Cutting the dianion of angular [3]phenylene into fragments: lower bounds in the Hubbard model

The neutral parent is C₁₈H₁₀, with the SMILES C1=CC=C2C(=C1)C1=CC=C3C4=CC=CC=C4C3=C21. Its 18 carbons, numbered in that order, have one π orbital each, and the 22 bonds are 1–2–3–4–5–6, 7–8–…–18, 1–6, 4–18, 5–7, 7–18, 10–17 and 11–16. The Hamiltonian is H = −t Σ hᵢⱼ + U Σ nᵢ↑nᵢ↓, where hᵢⱼ = Σσ (c†ᵢσ cⱼσ + h.c.) hops along a bond. Here t = 1 and U = 6, so energies are in units of t.

We bound E₀, the lowest energy of this finite lattice model with 20 π electrons, using interacting pieces of at most six atoms.

Bounds are rounded outwards (lower ones down, upper ones up). Gaps and percentages come from the printed numbers.

From above, the best determinant found, which breaks spin symmetry with |n↑ − n↓| up to 0.89, gives 3.157 and a matrix-product state of bond dimension 200 gives E₀ ≤ 0.322, with a hopping energy of −17.4. For a lower bound, put xᵢ = nᵢ − 1 and qᵢ = xᵢ²/2. Since Σxᵢ = 2, the on-site terms equal 6Σqᵢ + 6, and any multiple μ(Σxᵢ − 2) can be subtracted. If H is cut into pieces, E₀ is at least the sum of their lowest eigenvalues, each taken over all electron numbers N and spins S (Anderson's bound).

Start with the squares and hexagons. Each term is shared equally among those of the five pieces that contain it. Here μ = 1.8, which leaves a constant of 9.6. Like pieces share a row.

piece | how many | N, S | energy ≥
−(h₁₂ + h₁₆ + h₂₃ + h₃₄ + h₅₆) − 0.5h₄₅ + 6(q₁ + q₂ + q₃ + q₆) + 3(q₄ + q₅) − 1.8(x₁ + x₂ + x₃ + x₆) − 0.9(x₄ + x₅) | 2 | 6, 0 | −2.774
−0.5(h₄₅ + h₇,₁₈) − (h₄,₁₈ + h₅₇) + 3(q₄ + q₅ + q₇ + q₁₈) − 0.9(x₄ + x₅ + x₇ + x₁₈) | 2 | 4, 0 | −2.046
−(h₇₈ + h₈₉ + h₉,₁₀ + h₁₇,₁₈) − 0.5(h₇,₁₈ + h₁₀,₁₇) + 3(q₇ + q₁₀ + q₁₇ + q₁₈) + 6(q₈ + q₉) − 0.9(x₇ + x₁₀ + x₁₇ + x₁₈) − 1.8(x₈ + x₉) | 1 | 6, 0 | −2.995

So E₀ ≥ 9.6 − 2×2.774 − 2×2.046 − 2.995 = −3.035. The pieces' ground states disagree: ⟨h₄₅⟩ is 0.11 in {4, 5, 7, 18} but 0.56 in {1, 2, 3, 4, 5, 6} (the symmetry-averaged trial state has 0.60), and ⟨q₁₇⟩ is 0.097 in {10, 11, 16, 17} but 0.112 in {7, 8, 9, 10, 17, 18} (the trial state has 0.142). Moving a little of a term to the piece where it contributes the higher energy raises the sum.

The next table tunes the shares, then adds a free-electron piece that spans the whole graph (its minimum is −Σ|one-electron levels|), and then lets overlapping pieces trade terms Sᵢ·Sⱼ, xᵢxⱼ and longer hops that cancel in the sum. Each entry has its own tuned μ.

pieces | how many | atoms in each | equal | tuned | free piece | trades | gap/hopping energy | seconds
bonds | 22 | 2 | −12.88 | −12.72 | −7.85 | −7.85 | 47% | 2.0
stars (an atom and its neighbours) | 18 | 3–4 | −4.36 | −3.29 | −3.29 | −3.23 | 20% | 3.9
connected triples | 34 | 3 | −6.39 | −5.62 | −4.88 | −4.37 | 27% | 7.5
squares and hexagons | 5 | 4–6 | −2.88 | −2.67 | −2.61 | −2.54 | 16% | 9.5
connected sets of four | 57 | 4 | −5.51 | −2.66 | −2.66 | −2.51 | 16% | 45
bonds with all their neighbours | 22 | 4–6 | −3.59 | −1.79 | −1.79 | −1.65 | 11% | 76

For the bonds with all their neighbours, the three steps remove 46%, 0% and 4% of the equal shares' gap.

Here is a whole certificate on the squares and hexagons, with the shares from the column “tuned” rounded. Here μ = 1.9, which leaves a constant of 9.8. Copies are images under the twofold symmetry of H. A piece's slack is its mean in the symmetry-averaged trial state less its bound.

piece | copies | N, S | energy ≥ | slack
−(h₁₂ + h₁₆ + h₂₃ + h₃₄ + h₅₆) − 0.3h₄₅ + 6(q₁ + q₂ + q₃ + q₆) + 2.9(q₄ + q₅) − 1.9(x₁ + x₂ + x₃ + x₆) − 0.8(x₄ + x₅) | 2 | 6, 0 | −2.724 | 0.374
−0.7(h₄₅ + h₇,₁₈) − (h₄,₁₈ + h₅₇) + 3.1(q₄ + q₅) + 3.3q₇ + 3q₁₈ − 1.1(x₄ + x₅) − 0.9x₇ − 0.7x₁₈ | 2 | 4, 0 | −2.078 | 0.793
−(h₇₈ + h₈₉ + h₉,₁₀ + h₁₇,₁₈) − 0.3(h₇,₁₈ + h₁₀,₁₇) + 2.7(q₇ + q₁₀) + 6(q₈ + q₉) + 3(q₁₇ + q₁₈) − (x₇ + x₁₀) − 1.9(x₈ + x₉) − 1.2(x₁₇ + x₁₈) | 1 | 6, 0 | −2.904 | 0.697

So E₀ ≥ 9.8 − 2×2.724 − 2×2.078 − 2.904 = −2.708. The slacks of all copies add up to 3.031, which is this certificate's gap up to rounding, and 52% of that lies in the piece on {4, 5, 7, 18} and its image. The best entry in the table of all the cuts gives −1.65 ≤ E₀ ≤ 0.322.